Effective mass along ∇z from the ground state's density, in a tetragonal lattice with space group P4̄b2

In the infinite continuum, H = −∇² + (∇²√ρ)/√ρ has ground state √ρ, where

ρ = 1 + 0.35 C₁ − 0.35 C₂ + 0.25 C₃
C₁ = cos z
C₂ = cos 2x sin z − cos 2y sin z
C₃ = sin 2x sin y − sin x sin 2y

The coordinates are the phases of the reciprocal basis vectors, in which ∇² = ∂x² + ∂y² + 0.25∂z². For small k along ∇z the lowest band is φ|k|². Bound φ = m/m*, which is also a mean-field condensate's superfluid fraction at this density.

Bounds are rounded outwards (lower ones down, upper ones up). Percentages come from the printed numbers.

For periodic u, the state √ρ exp(iκ(z + u)) has energy κ²J, where J = ⟨ρ|∇(z + u)|²⟩ is a mean over the cell. The best u is exact to order κ², so φ = min J/0.25. Subdividing the cell proves 0.11 ≤ ρ ≤ 1.89, so φ ≥ 0.11. By Cauchy–Schwarz, any conserved current also gives a lower bound. A uniform one gives φ ≥ 1/⟨1/ρ⟩ ≥ 0.79, and straight streamlines (Leggett) the mean of each line's harmonic mean, φ ≥ 0.85. At fixed z, ρ averages to 1 + 0.35 cos z, so the best u(z) gives the harmonic mean of that, φ ≤ 0.937.

Any u has a residual r = ∇·ρ∇(z + u), and correcting it would lower J by exactly ⟨r (−∇·ρ∇)⁻¹ r⟩. Replacing ρ there by its extremes puts the minimum between J − R/0.11 and J − R/1.89, where R = ⟨r (−∇²)⁻¹ r⟩. These eleven waves are needed, with −∇²f = tf:

wave | t | mean square
f₁ = sin z | 0.25 | 1/2
f₂ = cos 2x cos z − cos 2y cos z | 4.25 | 1/2
f₃ = sin 2z | 1 | 1/2
f₄ = cos 2x − cos 2y | 4 | 1
f₅ = cos 2x cos 2z − cos 2y cos 2z | 5 | 1/2
f₆ = sin 2x sin y cos z + sin x sin 2y cos z | 5.25 | 1/4
f₇ = sin 2x sin y sin z − sin x sin 2y sin z | 5.25 | 1/4
f₈ = cos 2x cos 2y sin 2z | 9 | 1/8
f₉ = sin 3x sin 2y cos z + sin 2x sin 3y cos z | 13.25 | 1/4
f₁₀ = cos 4x sin 2z + cos 4y sin 2z | 17 | 1/2
f₁₁ = sin 4x sin y cos z + sin x sin 4y cos z | 17.25 | 1/4

∇z·∇C₁ = −0.25 f₁, ∇z·∇C₂ = 0.25 f₂ and ∇z·∇C₃ = 0. So u = 0 has r = −0.0875 f₁ − 0.0875 f₂ and R = 0.0875²×(1/2)/0.25 + 0.0875²×(1/2)/4.25 ≈ 0.01621, giving 0.410 ≤ φ ≤ 0.966, which gains nothing from below. Next vary u in f₁ and f₂.

−∇·(C₁∇f₁) = (1/4) f₃
−∇·(C₂∇f₁) = −(1/4) f₅
−∇·(C₃∇f₁) = (1/4) f₇
−∇·(C₁∇f₂) = 2 f₄ + (9/4) f₅
−∇·(C₂∇f₂) = (1/4) f₃ − (9/2) f₈ + (17/8) f₁₀
−∇·(C₃∇f₂) = (9/8) f₆ − (25/8) f₉ + (33/8) f₁₁

With coefficients c₁ and c₂, J = 0.25 + 0.0875 c₁ + 0.0875 c₂ + 0.125 c₁² + 2.125 c₂². Near its minimum, u = −0.35 f₁ − 0.02 f₂ has J ≈ 0.2338 and
r = −0.0025 f₂ + 0.028875 f₃ + 0.014 f₄ + 0.046375 f₅ + 0.005625 f₆ + 0.021875 f₇ + 0.0315 f₈ − 0.015625 f₉ − 0.014875 f₁₀ + 0.020625 f₁₁.
Then R ≈ 0.000737 (its largest parts being 57% from f₃, 29% from f₅ and 6.6% from f₄), so 0.908 ≤ φ ≤ 0.934. The best u has the symmetry of ∇z·∇ρ, and all such waves up to a cutoff give:

symmetrized waves in u | J/0.25 ≤ | φ ≥ | φ ≤ | width/(1 − φ) | time
10 with t ≤ 4.25 | 0.934 | 0.922 | 0.933 | 16% | 2 ms
23 with t ≤ 7.25 | 0.9320 | 0.9301 | 0.9319 | 2.6% | 6 ms
51 with t ≤ 13.25 | 0.93187 | 0.93081 | 0.93181 | 1.5% | 2 ms
118 with t ≤ 22.25 | 0.93171 | 0.93155 | 0.93170 | 0.22% | 7 ms
263 with t ≤ 40 | 0.931683 | 0.931650 | 0.931681 | 0.045% | 10 ms
413 with t ≤ 53.25 | 0.9316780 | 0.9316685 | 0.9316774 | 0.013% | 23 ms

So 1.073332 ≤ m*/m ≤ 1.073344. Second order in ρ − 1 gives 1 − 0.01621/0.25, which is provably too high, by about 5.1% of 1 − φ. Along ∇x, φ lies in [0.9482, 0.9498], so that direction is lighter.

Changing the modulation gives:

ρ | second order | certified φ
1 + 0.175 C₁ − 0.175 C₂ + 0.125 C₃ | 0.9838 | [0.9835, 0.9836]
1 − 0.35 C₂ + 0.25 C₃ | 0.9964 | [0.9962, 0.9963]
1 + 0.35 C₁ + 0.25 C₃ | 0.9388 | [0.9366, 0.9367]
1 + 0.35 C₁ − 0.35 C₂ | 0.9351 | [0.9319, 0.9320]